Slowest relaxation of a stirred mixture of 4 species

N particles react by
A + B ⇌ 2B, k = 1 forward, 1 back
A + B ⇌ 2D, k = 1 forward, 1 back
A + C ⇌ B + C, k = 2 forward, 2 back
A + D ⇌ B + C, k = 4 forward, 2 back
2B ⇌ B + D, k = 1 forward, 1 back
2B ⇌ C + D, k = 4 forward, 2 back
at rates k·nn′/N, or k·n(n − 1)/N for like reactants. Bound the master equation's least nonzero decay rate Δ, over all compositions, as N → ∞.

All bounds are rounded outwards (lower ones down, upper ones up). The percentage width comes from the printed bounds.

Write dp/dt = −Hp/N. Detailed balance holds at A:B:C:D = 1:1:2:1, so H is similar to a sum of positive terms hᵢⱼ, one for each pair of particles. Two particles: H = [[2,−2,0,0,−2], [−1,12,−1,−2,0], [0,−2,1,0,0], [0,−8,0,2,0], [−1,0,0,0,2]] on AB,BB,BD,CD,DD; H = [[2,0,−2], [0,4,−2], [−2,−4,4]] on AC,AD,BC; and H = 0 on any other pair. So a pair term has norm at most 13.699.

Upper bounds. The fractions obey a′ = −2ab − 2ac − 4ad + b² + 4bc + d², b′ = 2ac + 4ad − 10b² − 4bc + bd + 4cd + d², c′ = 4ad + 4b² − 2bc − 2cd, d′ = 2ab − 4ad + 5b² + 2bc − bd − 2cd − 2d². Near an equilibrium, linear observables are eigenfunctions up to an error of order 1/√N, so each nonzero eigenvalue x of the linearized dynamics is at least Δ. Among the species present, its matrix is minus the Jacobian. For absent species it is instead minus the rate matrix of one such particle in that background, which counts as lost when a reaction leaves two of them. For example, by composition A:B:C:D,
1:0:0:0 has [[0,0,0,0], [0,2,0,0], [0,0,2,0], [0,0,0,4]], x(x − 2)²(x − 4) = 0, so Δ ≤ 2.
0:0:1:0 has [[2,−2,0,0], [−2,4,0,0], [0,0,0,0], [0,0,0,2]], x(x − 2)(x² − 6x + 4) = 0, so Δ ≤ 3 − √5 ≤ 0.7640.
1:1:2:1 has [[10,−8,−2,2], [−8,27,−2,−15], [−4,−4,4,0], [2,−15,0,13]]/5, x(25x³ − 270x² + 642x − 400) = 0, so Δ ≤ 1.018.

Lower bounds. H² sums products of pair terms that coincide (≥ 0), share one particle (T) or are disjoint (R ≥ 0). If T + tR ≥ κH for n particles and some fixed t, averaging over the n-subsets of N particles gives T + tR(n − 3)/(N − 3) ≥ κH(N − 2)/(n − 2). For large N the left side is at most H², so Δ ≥ κ/(n − 2).

Lower bounds on Δ as n grows. Knabe's version uses only the n-particle gap ε and the pair term's norm, and the other columns are κ/(n − 2):
n | largest matrix | gap ε of H ≥ | Knabe (ε − 13.699)/(n − 2) | t = 0 | t = 1 | t = 100 | seconds
3 | 18 | 0.5439 | none | fails (≈ −3.5) | fails (≈ −3.5) | fails (≈ −3.5) | 0.01
4 | 33 | 1.054 | none | fails (≈ −2.0) | fails (≈ −1.5) | fails (≈ −0.48) | 0.02
5 | 54 | 1.668 | none | fails (≈ −1.4) | fails (≈ −0.88) | 0.470 | 0.03
7 | 118 | 3.167 | none | fails (≈ −0.83) | fails (≈ −0.31) | 0.679 | 0.06
10 | 284 | 5.566 | none | fails (≈ −0.47) | 0.0888 | 0.747 | 0.4

So 0.747 ≤ Δ ≤ 0.7640, a width of 2.2% of the upper bound. A worst state (uncertified) at n = 10, t = 100 has mean composition 7:3:89:1%, against 0:0:100:0% for the best equilibrium above.